H₇⁶⁺ as a centred hexagon, lowest π state: a lower bound from the local energy of a combination of Slater functions

An electron moves around these fixed nuclei, with positions (x, y, z) in bohr:
  1: charge 1 at (0, 0, 0)
  2: charge 1 at (2.8, 0, 0)
  3: charge 1 at (1.4, 2.42, 0)
  4: charge 1 at (−1.4, 2.42, 0)
  5: charge 1 at (−2.8, 0, 0)
  6: charge 1 at (−1.4, −2.42, 0)
  7: charge 1 at (1.4, −2.42, 0)
E is the lowest level that is odd in z. In atomic units, without the constant repulsion between the nuclei, H = −∇²/2 + V, where V is the sum over the nuclei of −(charge)/(distance from the nucleus). The lowest such state is χ = z times a positive function, as it has no nodes beyond those that its symmetry forces. Since ∇²χ = 0, ∇²(χf) = χΔf, where Δf = ∇²f + 2∇χ·∇f/χ.
A variational calculation with many Gaussians gives E ≈ −1.8274 (computed). The task is to prove a lower bound without a basis set.

Terms that are alike share a coefficient, and are written as sums:
  Σ is over all the nuclei
  Σ_A is over nucleus 1
  Σ_B is over nuclei 2, 3, 4, 5, 6 and 7
  Σ_K is over the pairs (1, 2), (1, 3), (1, 4), (1, 5), (1, 6) and (1, 7), 2.8 apart
  Σ_L is over the pairs (2, 3), (2, 7), (3, 4), (4, 5), (5, 6) and (6, 7), 2.8 apart
  Σ_T is over the triples (1, 2, 3), (1, 2, 7), (1, 3, 4), (1, 4, 5), (1, 5, 6) and (1, 6, 7)
Inside a sum, a, b and d are the electron's distances from the first, second and third nucleus. So |∇a| = 1 and Δa = 4/a, and c = ∇a·∇b is the cosine of the angle between the directions to the two nuclei. Also r² = x² + y² + z².

For a positive function P, which may have cusps but no kink across a surface, the local energy of φ = χP is
  W = Hφ/φ = V − ΔP/(2P).
For any state ψ of this symmetry, integration by parts gives ⟨ψ|H − W|ψ⟩ = ∫|∇ψ − ψ∇φ/φ|²/2 ≥ 0, so E ≥ inf W (Barta's inequality). If P is a linear combination of fixed functions, W ≥ a given bound is one linear constraint on the coefficients for each point, so the best bound comes from linear programs, and needs no integrals. Only a few constraints are active. Adding a multiple of f to P changes W at the rate ((V − W)f − Δf/2)/P. The sum of these rates, weighted by the active constraints' Lagrange multipliers, is the rate at which the best bound starts to change, so it gives the coefficient's sign. The exception is an f that outgrows P far away, as a negative coefficient would then make P negative. Limits are for ε → 0⁺. Where W diverges, the constraint is that its leading coefficient is not negative, and the rates are those of that coefficient. The rates use the printed coefficients. Multipliers and optimized values are only computed. The multipliers add up to 1, apart from those where W diverges, and negligible ones are left out. “Proved” means that P > 0 and W ≥ the bound were verified for all configurations by interval arithmetic on boxes, with 1/r as a coordinate far away, and with each pole bounded through its coefficient. Proved bounds are rounded down, and the gaps and their percentages come from the bounds and E as printed.

Far away, W tends to −k²/2 if P falls off as exp(−kr), so the bound can only approach E if k ≤ √(−2E) ≈ 1.91. Start with equal orbitals on all the nuclei, P = Σ(exp(−1.8a)). At a nucleus, W has a pole with coefficient 3.6/P minus the charge. For one nucleus of each kind:
  nucleus 1: P ≈ 1.039, coefficient 2.465
  nucleus 2: P ≈ 1.020, coefficient 2.529
No pole is negative, and E ≥ −2.42 is proved, which leaves a gap of 0.59 to the computed E. W is lowest at (1.2, 0.7, 1.4), 2.0 from nucleus 1, which is constraint (1).

Each new term comes from a scan of simple ones, with exponents and constants sized from the variational calculation. Every candidate in turn is added, with all the coefficients roughly optimized, and is set aside if that fails or makes them very large. One of the rest is picked by how close its bound comes to the computed E, with a penalty for a long formula. The other candidates shown are sampled afterwards, favouring those that gain, but leaving out any that beat it or nearly tie. Pairs of the candidates shown are tried too, though some may be skipped. A pair is kept only if it looks clearly better than those tried that include the term picked and have no tiny coefficient. The search also tries dropping a term that it added earlier. These tries are reported only when they are adopted.

Round 1. About 70 candidates are tried for a term βf, including these:
  f = Σ_K(ab exp(−1.5a − 1.5b)), Δf = Σ_K((4a/b + 4b/a − 9a − 9b + 2c + 4.5ab − 3ac − 3bc + 4.5abc) exp(−1.5a − 1.5b)).
  f = Σ_L((a + b) exp(−0.9a − 0.9b)), Δf = Σ_L((4/a − 3.6(a + b)/a + 4/b − 3.6(a + b)/b − 3.6(1 + c) + 1.62(1 + c)(a + b)) exp(−0.9a − 0.9b)). It outgrows P far away, so β ≥ 0.
  f = Σ_L(b² exp(−1.8a) + a² exp(−1.8b)), Δf = Σ_L((10 − 7.2b²/a + 3.24b² − 7.2bc) exp(−1.8a) + (10 − 7.2a²/b + 3.24a² − 7.2ac) exp(−1.8b)). It outgrows P far away, so β ≥ 0.
  f = r² exp(−1.8√(5 + r²)), Δf = (10 + 3.24r⁴/(5 + r²) + 1.8r⁴/((5 + r²)√(5 + r²)) − 16.2r²/√(5 + r²)) exp(−1.8√(5 + r²)). It outgrows P far away, so β ≥ 0.
  f = exp(−1.8√(10 + r²)), Δf = (3.24r²/(10 + r²) + 1.8r²/((10 + r²)√(10 + r²)) − 9/√(10 + r²)) exp(−1.8√(10 + r²)).
  f = Σ_A(a exp(−1.8a)), Δf = Σ_A((4/a − 10.8 + 3.24a) exp(−1.8a)). It outgrows P far away, so β ≥ 0.
  f = exp(−1.8√(5 + r²)), Δf = (3.24r²/(5 + r²) + 1.8r²/((5 + r²)√(5 + r²)) − 9/√(5 + r²)) exp(−1.8√(5 + r²)).
With all the coefficients optimized again:
  f | rate at (1) | best β | bound
  Σ_K(ab exp(−1.5a − 1.5b)) | 0.21 | 0.28 | −2.40
  Σ_L((a + b) exp(−0.9a − 0.9b)) | 0.97 | 0.52 | −2.29
  Σ_L(b² exp(−1.8a) + a² exp(−1.8b)) | −1.6 | no gain (meaning under about 1% of what is left to gain)
  r² exp(−1.8√(5 + r²)) | 0.14 | 0.16 | −2.40
  exp(−1.8√(10 + r²)) | 0.011 | 260 | −2.20
  Σ_A(a exp(−1.8a)) | 0.46 | 1.3 | −2.25
  exp(−1.8√(5 + r²)) | 0.042 | 37 | −2.21
Keep exp(−1.8√(10 + r²)), so that P = Σ(exp(−1.8a)) + β exp(−1.8√(10 + r²)).
With β = 300, E ≥ −2.21 is proved, which leaves a gap of 0.38.
At the optimum, the active constraint is:
  (1) (1.7, 1, 0), 1.5 from nuclei 2 and 3: multiplier 1

Round 2. About 70 candidates are tried for a term γf, including these:
  f = Σ_L(exp(−1.44a − 0.36b) + exp(−0.36a − 1.44b)), Δf = Σ_L((−5.76/a − 1.44/b + 0.1296(17 + 8c)) exp(−1.44a − 0.36b) + (−1.44/a − 5.76/b + 0.1296(17 + 8c)) exp(−0.36a − 1.44b)).
  f = Σ_K((a + b) exp(−0.9a − 0.9b)), Δf = Σ_K((4/a − 3.6(a + b)/a + 4/b − 3.6(a + b)/b − 3.6(1 + c) + 1.62(1 + c)(a + b)) exp(−0.9a − 0.9b)). It outgrows P far away, so γ ≥ 0.
  f = exp(−3√(5 + r²)), Δf = (9r²/(5 + r²) + 3r²/((5 + r²)√(5 + r²)) − 15/√(5 + r²)) exp(−3√(5 + r²)).
  f = Σ_L(exp(−0.9a − 0.9b)/(a + b)), Δf = Σ_L((−3.6/(a(a + b)) − 3.6/(b(a + b)) + 1.62(1 + c)/(a + b) − 4/(a(a + b)²) − 4/(b(a + b)²) + 3.6(1 + c)/(a + b)² + 4(1 + c)/(a + b)³) exp(−0.9a − 0.9b)).
  f = Σ_L((a − b)² exp(−0.9a − 0.9b)), Δf = Σ_L((8(a − b)/a − 3.6(a − b)²/a − 8(a − b)/b − 3.6(a − b)²/b + 4(1 − c) + 1.62(1 + c)(a − b)²) exp(−0.9a − 0.9b)).
  f = Σ_L((a + b) exp(−0.9a − 0.9b)). It outgrows P far away, so γ ≥ 0.
  f = Σ_K(exp(−1.8a − 0.9b)), Δf = Σ_K((−7.2/a − 3.6/b + 4.05 + 3.24c) exp(−1.8a − 0.9b)).
With all the coefficients optimized again:
  f | rate at (1) | best γ | bound
  Σ_L(exp(−1.44a − 0.36b) + exp(−0.36a − 1.44b)) | 0.27 | 1.2 | −2.09
  Σ_K((a + b) exp(−0.9a − 0.9b)) | 0.23 | 7.4 | −1.93
  exp(−3√(5 + r²)) | −0.000087 | −270 | −2.18
  Σ_L(exp(−0.9a − 0.9b)/(a + b)) | 0.10 | 8.5 | −2.06
  Σ_L((a − b)² exp(−0.9a − 0.9b)) | −0.42 | −0.16 | −2.13
  Σ_L((a + b) exp(−0.9a − 0.9b)) | 0.27 | 0.82 | −2.09
  Σ_K(exp(−1.8a − 0.9b)) | 0.014 | 3.1 | −2.15
Keep Σ_K((a + b) exp(−0.9a − 0.9b)), so that P = Σ(exp(−1.8a)) + β exp(−1.8√(10 + r²)) + γ Σ_K((a + b) exp(−0.9a − 0.9b)).
With γ = 8 and β = −160, E ≥ −1.927 is proved, which leaves a gap of 0.10.
At the optimum, the active constraints are:
  (1) (0.9, 1.5, 0), 1.0 from nucleus 3: multiplier 0.68
  (2) (0, 0, 2.6), 2.6 from nucleus 1: multiplier 0.32

Round 3. So far k = 1.8. Try other values in P = Σ(exp(−ka)) + β exp(−k√(10 + r²)) + γ Σ_K((a + b) exp(−0.5ka − 0.5kb)), optimizing the coefficients for each:
  k = 1.3: −2.251
  k = 1.5: −2.122
  k = 1.6: −2.041
  k = 1.7: −1.977
  k = 1.8: −1.926
  k = 1.9: set aside (meaning that the optimization failed, or made a coefficient far larger)
So k stays at 1.8.

Round 4. About 70 candidates are tried for a term δf, including these:
  f = Σ_K((a − b)² exp(−0.9a − 0.9b)), Δf = Σ_K((8(a − b)/a − 3.6(a − b)²/a − 8(a − b)/b − 3.6(a − b)²/b + 4(1 − c) + 1.62(1 + c)(a − b)²) exp(−0.9a − 0.9b)).
  f = Σ_T(exp(−0.6a − 0.6b − 0.6d)).
  f = Σ_K((a + b)² exp(−0.9a − 0.9b)), Δf = Σ_K((8(a + b)/a − 3.6(a + b)²/a + 8(a + b)/b − 3.6(a + b)²/b + 4(1 + c) − 7.2(1 + c)(a + b) + 1.62(1 + c)(a + b)²) exp(−0.9a − 0.9b)). It outgrows P far away, so δ ≥ 0.
  f = Σ_B(a² exp(−1.8a)), Δf = Σ_B((10 − 14.4a + 3.24a²) exp(−1.8a)). It outgrows P far away, so δ ≥ 0.
  f = Σ_K(ab exp(−0.9a − 0.9b)), Δf = Σ_K((4a/b + 4b/a − 1.8a(3 + c) − 1.8b(3 + c) + 2c + 1.62ab(1 + c)) exp(−0.9a − 0.9b)). It outgrows P far away, so δ ≥ 0.
  f = Σ_A(a² exp(−1.8a)), Δf = Σ_A((10 − 14.4a + 3.24a²) exp(−1.8a)). It outgrows P far away, so δ ≥ 0.
With all the coefficients optimized again:
  f | rates at (1), (2) | weighted sum | best δ | bound
  Σ_K((a − b)² exp(−0.9a − 0.9b)) | −0.073, −0.0081 | −0.052 | −0.35 | −1.893
  Σ_T(exp(−0.6a − 0.6b − 0.6d)) | 0.017, −0.0035 | 0.010 | 19 | −1.850
  Σ_K((a + b)² exp(−0.9a − 0.9b)) | −0.26, 0.20 | −0.11 | no gain
  Σ_B(a² exp(−1.8a)) | −0.052, −0.011 | −0.039 | no gain
  Σ_K(ab exp(−0.9a − 0.9b)) | −0.046, 0.053 | −0.014 | no gain
  Σ_A(a² exp(−1.8a)) | −0.0091, 0.027 | 0.0025 | 5.1 | −1.909
Keep Σ_T(exp(−0.6a − 0.6b − 0.6d)), so that P = Σ(exp(−1.8a)) + β exp(−1.8√(10 + r²)) + γ Σ_K((a + b) exp(−0.9a − 0.9b)) + δ Σ_T(exp(−0.6a − 0.6b − 0.6d)).
With δ = 20, γ = 11 and β = 870, E ≥ −1.851 is proved, which leaves a gap of 0.024.
At the optimum, the active constraints are:
  (1) (3.5, 2, 0), 2.1 from nuclei 2 and 3: multiplier 0.61
  (2) (0, 0, 3.3), 3.3 from nucleus 1: multiplier 0.35
  (3) (1, 1.7, 0), 0.82 from nucleus 3: multiplier 0.04

Round 5. About 70 candidates are tried for a term ηf, including these:
  f = Σ_K(exp(−0.36a − 1.44b)), Δf = Σ_K((−1.44/a − 5.76/b + 0.1296(17 + 8c)) exp(−0.36a − 1.44b)).
  f = Σ_L((a + b)² exp(−0.9a − 0.9b)), Δf = Σ_L((8(a + b)/a − 3.6(a + b)²/a + 8(a + b)/b − 3.6(a + b)²/b + 4(1 + c) − 7.2(1 + c)(a + b) + 1.62(1 + c)(a + b)²) exp(−0.9a − 0.9b)). It outgrows P far away, so η ≥ 0.
  f = Σ_L(exp(−0.9a − 0.9b)/(a + b)).
  f = Σ_K((a + b)² exp(−0.9a − 0.9b)). It outgrows P far away, so η ≥ 0.
  f = Σ_K((b² − a²) exp(−3b)), Δf = Σ_K((12a²/b − 24b − 9a² + 12ac + 9b²) exp(−3b)).
With all the coefficients optimized again:
  f | rates at (1), (2), (3) | weighted sum | best η | bound
  Σ_K(exp(−0.36a − 1.44b)) | −0.00061, −0.0019, 0.030 | 0.00016 | no gain
  Σ_L((a + b)² exp(−0.9a − 0.9b)) | 0.30, 0.0054, −0.087 | 0.18 | 0.21 | −1.8392
  Σ_L(exp(−0.9a − 0.9b)/(a + b)) | 0.0025, −0.00026, 0.0047 | 0.0016 | 17 | −1.8448
  Σ_K((a + b)² exp(−0.9a − 0.9b)) | 0.072, 0.079, −0.17 | 0.065 | 0.31 | −1.8361
  Σ_K((b² − a²) exp(−3b)) | 0.053, −0.00020, 0.13 | 0.037 | 0.050 | −1.8471
Keep Σ_K((a + b)² exp(−0.9a − 0.9b)), so that P = Σ(exp(−1.8a)) + β exp(−1.8√(10 + r²)) + γ Σ_K((a + b) exp(−0.9a − 0.9b)) + δ Σ_T(exp(−0.6a − 0.6b − 0.6d)) + η Σ_K((a + b)² exp(−0.9a − 0.9b)).
With η = 0.3, δ = 26, γ = 9 and β = 950, E ≥ −1.8364 is proved, which leaves a gap of 0.0090.
At the optimum, the active constraints are:
  (1) (1.6, 0.9, 2), 2.5 from nuclei 2 and 3: multiplier 0.68
  (2) (0, 0, 1.1), 1.1 from nucleus 1: multiplier 0.21
  (3) (1, 1.7, 0), 0.82 from nucleus 3: multiplier 0.11

Round 6. About 70 candidates are tried for a term ζf, including these:
  f = Σ_K(exp(−1.8a − 0.9b)).
  f = Σ_K(exp(−3a − 3b)), Δf = Σ_K((−12/a − 12/b + 18 + 18c) exp(−3a − 3b)).
  f = Σ_K(exp(−0.36a − 1.44b)).
  f = Σ_L(exp(−1.44a − 0.36b) + exp(−0.36a − 1.44b)).
With all the coefficients optimized again:
  f | rates at (1), (2), (3) | weighted sum | best ζ | bound
  Σ_K(exp(−1.8a − 0.9b)) | −0.00096, 0.00094, 0.0022 | −0.00021 | no gain
  Σ_K(exp(−3a − 3b)) | −0.0000010, −0.000015, 0.00023 | 0.000021 | 210 | −1.8344
  Σ_K(exp(−0.36a − 1.44b)) | −0.0022, −0.0037, 0.029 | 0.00092 | 1.4 | −1.8356
  Σ_L(exp(−1.44a − 0.36b) + exp(−0.36a − 1.44b)) | −0.00430, −0.00623, 0.0367 | −0.00020 | no gain
Keep Σ_K(exp(−3a − 3b)), so that P = Σ(exp(−1.8a)) + β exp(−1.8√(10 + r²)) + γ Σ_K((a + b) exp(−0.9a − 0.9b)) + δ Σ_T(exp(−0.6a − 0.6b − 0.6d)) + η Σ_K((a + b)² exp(−0.9a − 0.9b)) + ζ Σ_K(exp(−3a − 3b)).
With ζ = 200, η = 0.36, δ = 30, γ = 12 and β = 1150, E ≥ −1.8346 is proved, which leaves a gap of 0.0072.

So far, P = Σ(exp(−1.8a)) + 1150 exp(−1.8√(10 + r²)) + 12 Σ_K((a + b) exp(−0.9a − 0.9b)) + 30 Σ_T(exp(−0.6a − 0.6b − 0.6d)) + 0.36 Σ_K((a + b)² exp(−0.9a − 0.9b)) + 200 Σ_K(exp(−3a − 3b))
gives E ≥ −1.8346. The gap is 0.39% of the binding energy, −E.

The search went further. Those steps are left out, as each gained little or was not proved, but they did lead to a better bound. The best one proved is E ≥ −1.8337, which leaves a gap of 0.0063, and comes from
  P = Σ(exp(−1.8a)) + 800 exp(−1.8√(10 + r²)) + 8 Σ_K((a + b) exp(−0.9a − 0.9b)) + 20 Σ_T(exp(−0.6a − 0.6b − 0.6d)) + 0.27 Σ_K((a + b)² exp(−0.9a − 0.9b)) + 100 Σ_K(exp(−3a − 3b)) + 0.17 Σ_K((b − a) exp(−1.8b)).